The Ising ferromagnet in a field on a three-dimensional net with coordination 3, 4, 6 and 7, from its Lee–Yang zeros

The infinite net has sites A, B, C and D in each cell (r₁,r₂,r₃). The bonds are A–A(0,0,1), A–B, A–B(−1,0,0), A–C, A–D, A–D(0,−1,0), B–C, C–D, C–D(1,0,0), D–D(0,0,1) and their translates, where a bare letter means cell 0. Relative to all spins up, each bond of unlike spins has weight u = e^(−2βJ) = 4/5, and each down spin z = e^(−2βh) = 1/2. Bound p = lim (ln Z)/N per site.

Bounds are rounded outwards (lower ones down, upper ones up), and the table's gaps come from the printed numbers.

By Lee and Yang all zeros lie at z = e^(iθ), so p is the mean of g(x) = ½ ln(1/4 + (1/2)x) over x = 2 − 2cos θ in [0, 4], and g's derivatives alternate in sign. The cluster expansion p = Σ bₖzᵏ gives cₖ = ⟨cos kθ⟩ = −k bₖ, and then ⟨x⟩ = 2 − 2c₁, ⟨x²⟩ = 6 − 8c₁ + 2c₂, and so on.

A cell has one site of coordination 3, one site of coordination 4, one site of coordination 6 and one site of coordination 7, ten bonds, two triangles and four four-rings. Expanding the density of down spins on Weitz's tree of self-avoiding walks gives, per cell of four sites:
4b₁ = u³ + u⁴ + u⁶ + u⁷, so c₁ ≈ −0.3484
4b₂ = u⁵ − (1/2)u⁶ − u⁷ + (7/2)u⁸ + u⁹ − 3u¹⁰ + u¹¹ − (1/2)u¹² − 2u¹³ − (3/2)u¹⁴, so c₂ ≈ −0.1309
4b₃ = (7/3)u⁹ + 4u¹⁰ − 6u¹¹ − (5/3)u¹² + 14u¹³ − 10u¹⁴ − 19u¹⁵ + 7u¹⁶ + 3u¹⁷ − (17/3)u¹⁸ + 3u¹⁹ + 7u²⁰ + (10/3)u²¹, so c₃ ≈ −0.06846
4b₄ = u⁹ + (1/2)u¹⁰ + 2u¹¹ + (7/4)u¹² − 9u¹³ + (45/2)u¹⁴ + 16u¹⁵ − (329/4)u¹⁶ + u¹⁷ + (173/2)u¹⁸ − 90u¹⁹ − (125/2)u²⁰ + 119u²¹ + (101/2)u²² − 38u²³ + (43/4)u²⁴ + 24u²⁵ − 20u²⁶ − 26u²⁷ − (35/4)u²⁸, so c₄ ≈ −0.03280
4b₅ = 2u¹¹ + u¹² − 2u¹³ + 5u¹⁴ + (91/5)u¹⁵ + 33u¹⁶ − 91u¹⁷ − 117u¹⁸ + 299u¹⁹ − (294/5)u²⁰ − 738u²¹ + 446u²² + 821u²³ − 726u²⁴ − 190u²⁵ + 969u²⁶ − 62u²⁷ − 727u²⁸ − 58u²⁹ + (771/5)u³⁰ − 139u³¹ − 78u³² + 115u³³ + 99u³⁴ + (126/5)u³⁵, so c₅ ≈ 0.01797
The next cₖ are about 0.0286, 0.0379, 0.0234.

For k = 0, 1, …, the moments mₖ = ⟨xᵏ⟩ begin 1, 210682/78125, then about 8.52511, 29.0170, 102.716, 372.366. The means of (4 − x)xᵏ begin 101818/78125, then about 2.26181, 5.08342, 13.3521, 38.4983. These means, and the rules and series below, use the unrounded cₖ.

A Gauss, Radau or Lobatto rule replaces the spectrum by a few weighted nodes with the same moments up to order K, fixing none, one or both ends of x's range as nodes. The others are the roots of a polynomial that is orthogonal under the weight which vanishes at those ends. The rule integrates a Hermite interpolant of g, whose remainder has one sign, so rules with a node at 0 give lower bounds and the others upper bounds.
K = 1: Lobatto gives 0.3258 g(0) + 0.6742 g(4) ≈ −0.226 + 0.273, so p ≥ 0.047.
   Gauss gives g(2.697), so p ≤ 0.235.
K = 2: Radau gives 0.1469 g(0) + 0.8531 g(3.161) ≈ −0.102 + 0.258, so p ≥ 0.156.
   Radau gives 0.5755 g(1.735) + 0.4245 g(4) ≈ 0.0320 + 0.1721, so p ≤ 0.205.
K = 3: Lobatto gives 0.074226 g(0) + 0.5742 g(2.248) + 0.35153 g(4) ≈ −0.0514 + 0.0912 + 0.1425, so p ≥ 0.182.
   Gauss, from the roots of x² − 4.811x + 4.449, gives 0.3741 g(1.249) + 0.6259 g(3.562) ≈ −0.025 + 0.222, so p ≤ 0.197.
K = 4: Radau, from the roots of x² − 5.3151x + 6.0425, gives 0.03875 g(0) + 0.4102 g(1.648) + 0.5510 g(3.668) ≈ −0.0269 + 0.0146 + 0.2023, so p ≥ 0.1900.
   Radau, from the roots of x² − 3.911504x + 2.887850, gives 0.26555 g(0.98770) + 0.4677 g(2.924) + 0.26673 g(4) ≈ −0.03929 + 0.12573 + 0.10815, so p ≤ 0.1946.

Gaps are relative to the last row's midpoint, p ≈ 0.194.
K | p ≥ | p ≤ | gap/p
5 | 0.1924 | 0.1940 | 0.82%
6 | 0.19325 | 0.19377 | 0.27%
7 | 0.19352 | 0.19371 | 0.098%
8 | 0.193619 | 0.193681 | 0.032%
These rules and 8 exact moments took 4 s. The cluster expansion begins with about 0.1742 + 0.01636 + 0.002853 + 0.0005126 ≈ 0.1939. Over a range of z, K = 8 gives:
z | p ≥ | p ≤
1/10 | 0.035514 | 0.035515
1/4 | 0.091565 | 0.091566
1/2 | 0.193619 | 0.193681
3/4 | 0.3067 | 0.3078
9/10 | 0.3772 | 0.3810

The magnetization is M = ⟨(3/4)/(1/4 + (1/2)x)⟩. That function's derivatives have the opposite signs, so the K = 8 rules swap sides and give 0.56762 ≤ M ≤ 0.56854. Using only |cₖ| ≤ 1 beyond order 8 would leave a gap of 0.00079 in p, 13 times the one in the row K = 8.